One qubit and two modes with tilted and anisotropic coupling

With Pauli matrices X, Y, Z and untruncated oscillators a and b, in units of a's quantum,
H = Z + a†a + 0.5b†b + (0.5X + 0.25Z)(a + a†) + [(0.5X + 0.25iY)b† + h.c.].
Bound the ground energy E from below, by sums of squares and by constraints on the ground state's moments.

Bounds are rounded outwards (lower ones down, upper ones up). Gaps and percentages come from the printed numbers, unless stated otherwise.

H is real. A Ritz state with up to 10 quanta gives E ≤ −1.39474153, which is S ≈ 0.395 below the uncoupled level at −1.000. Dropping the squares A†A with A = 0.5X + 0.25Z + a and 0.5A†A with A = X + 0.5iY + b leaves −0.9375 + 1.5Z, so E ≥ −2.4375, a gap of 2.6 S.

Any other squares A†A may be dropped too, if what remains acts on the qubit alone. Letting A combine a, a†, b, b† and qubit operators of the same symmetry gives −1.5014, closing 90% of that gap. Further terms in A, the best pair first, with the runners-up in brackets:
Zb and Zb†: −1.4318, 96% closed (in their place, the pair with Za would reach about −1.4681 and that with Xa −1.4846).
Xa and Xa†: −1.4177, 98% closed (in their place, the pair with iYb would reach about −1.4223 and that with Xb −1.4225).
Xb and Xb†: −1.4040, 99% closed (in their place, the pair with iYa would reach about −1.4116 and that with Za −1.4154).

Pruned and rounded, such a certificate is H = R + Σ Qᵢⱼvᵢ†vⱼ, with Q positive semidefinite and given by its lower triangle:
v = (X, iY, Z, a, a†, b, b†, Zb, Zb†),
Q = [0.9; −0.54, 0.38; 0.09, 0, 0.09; 0.38, −0.09, 0.26, 0.96; 0.12, −0.09, −0.01, 0, 0.04; 0.36, −0.2, 0.02, −0.03, 0.03, 0.35; 0.14, −0.11, −0.02, −0.03, 0.03, 0.04, 0.05; 0.17, −0.12, 0, 0.03, 0.03, 0.04, 0.04, 0.05; −0.17, 0.12, 0, −0.03, −0.03, −0.04, −0.04, −0.04, 0.05].
Expanding reproduces H's terms with oscillators, for example:
Xa: 0.38 + 0.12 = 0.5
Za: 0.26 − 0.01 = 0.25
Xb: 0.36 + 0.14 − 0.12 + 0.12 = 0.5
iYb: −0.17 − 0.17 + 0.2 − 0.11 = −0.25
a†a: 0.96 + 0.04 = 1
b†b: 0.35 + 0.05 + 0.05 + 0.05 = 0.5
iYa: 0.09 − 0.09 = 0
Zb: 0.02 − 0.02 = 0
ab: −0.03 + 0.03 = 0
b†a: −0.03 + 0.03 = 0
What remains is R = −1.51, so E ≥ −1.51. This short version closes 89% of the first gap.

Allowing every A that is linear in the oscillators is the same as minimizing ⟨H⟩ over moments of degree 2 with all ⟨A†A⟩ ≥ 0, and gives −1.4014. An eigenstate also has ⟨[H, O]⟩ = 0, which that optimum violates. Of the most violated cases, these four gain most, with shares from unrounded bounds:
[H, Zb] = −0.25X − 0.5iY − 0.5Zb − i(Yab + Ya†b + Yb² + Yb†b) + 0.5(Xb² − Xb†b) has the mean 0.043. Imposed alone, it closes 9.1% of what is left.
[H, Xb] = −0.5 + 0.25Z − 0.5Xb + 2iYb + 0.5i(Yab + Ya†b) − 0.5(Zb² − Zb†b) has the mean 0.033. Imposed alone, it closes 7.0% of what is left.
[H, iYb] = 0.25 − 0.5Z + 2Xb − 0.5iYb + 0.5(Xab + Xa†b) − Zab − Za†b − Zb² − Zb†b has the mean 0.056. Imposed alone, it closes 4.9% of what is left.
[H, Za] = −0.25 − 0.5iY − Za − i(Ya² + Ya†a + Yab + Yb†a) + 0.5(Xab − Xb†a) has the mean 0.026. Imposed alone, it closes 3.5% of what is left.
A ground state has ⟨O†[H, O]⟩ ≥ 0 as well, since O cannot lower its energy. The cases that limit the fourth moments are
O = a²: ⟨Xa†²a + 0.5Za†²a + 2a†²a²⟩ ≤ 0.
O = ab: ⟨0.5(Xa†b†a + Xa†b†b) + 0.25iYa†b†a + 0.25Za†b†b + 1.5a†b†ab⟩ ≤ 0.
O = b²: ⟨Xb†²b + 0.5iYb†²b + b†²b²⟩ ≤ 0.

In the table O runs over the products whose commutator fits the degree, and ⟨Oᵢ†[H, Oⱼ]⟩ is a positive matrix.
constraints | moments | lower bound | gap/S | time
degree 2: squares | 32 | −1.4014 | 0.017 | 10 ms
and [H, O] | 32 | −1.3969 | 0.0055 | 20 ms
and O†[H, O] | 32 | −1.3969 | 0.0055 | 30 ms
degree 4: squares alone | 145 | −1.4014 | 0.017 | 80 ms
and O†[H, O] for O = a², ab, b² | 145 | −1.39526 | 0.0013 | 70 ms
and [H, O] | 145 | −1.39488 | 3.5e-4 | 80 ms
and O†[H, O] | 145 | −1.39474160 | 1.8e-7 | 0.1 s
Squares of degree 4 alone gain nothing, as their quartic terms cannot cancel. The solver's residuals are bounded with the ground state's ‖aᵏψ‖ ≤ 0.75ᵏ and ‖bᵏψ‖ ≤ 1.5ᵏ, which follow from taking those powers for O. Maximizing ⟨H⟩ under the last row's constraints gives E ≤ −1.3947410 with no trial state.

With ⟨H⟩ held below the Ritz bound, the sixth row encloses these moments of the equal mixture of ground states:
moment | first row's optimum (uncertified) | proved
⟨Z⟩ | −0.757 | [−0.7730, −0.7725]
⟨Xa⟩ | −0.288 | [−0.2754, −0.2747]
⟨Za⟩ | −0.254 | [−0.2669, −0.2659]
⟨Xb⟩ | −0.433 | [−0.4022, −0.4013]
⟨iYb⟩ | 0.182 | [0.1831, 0.1835]
⟨a²⟩ | 0.208 | [0.2039, 0.2044]
⟨a†a⟩ | 0.169 | [0.1672, 0.1679]
⟨b†b⟩ | 0.250 | [0.223, 0.225]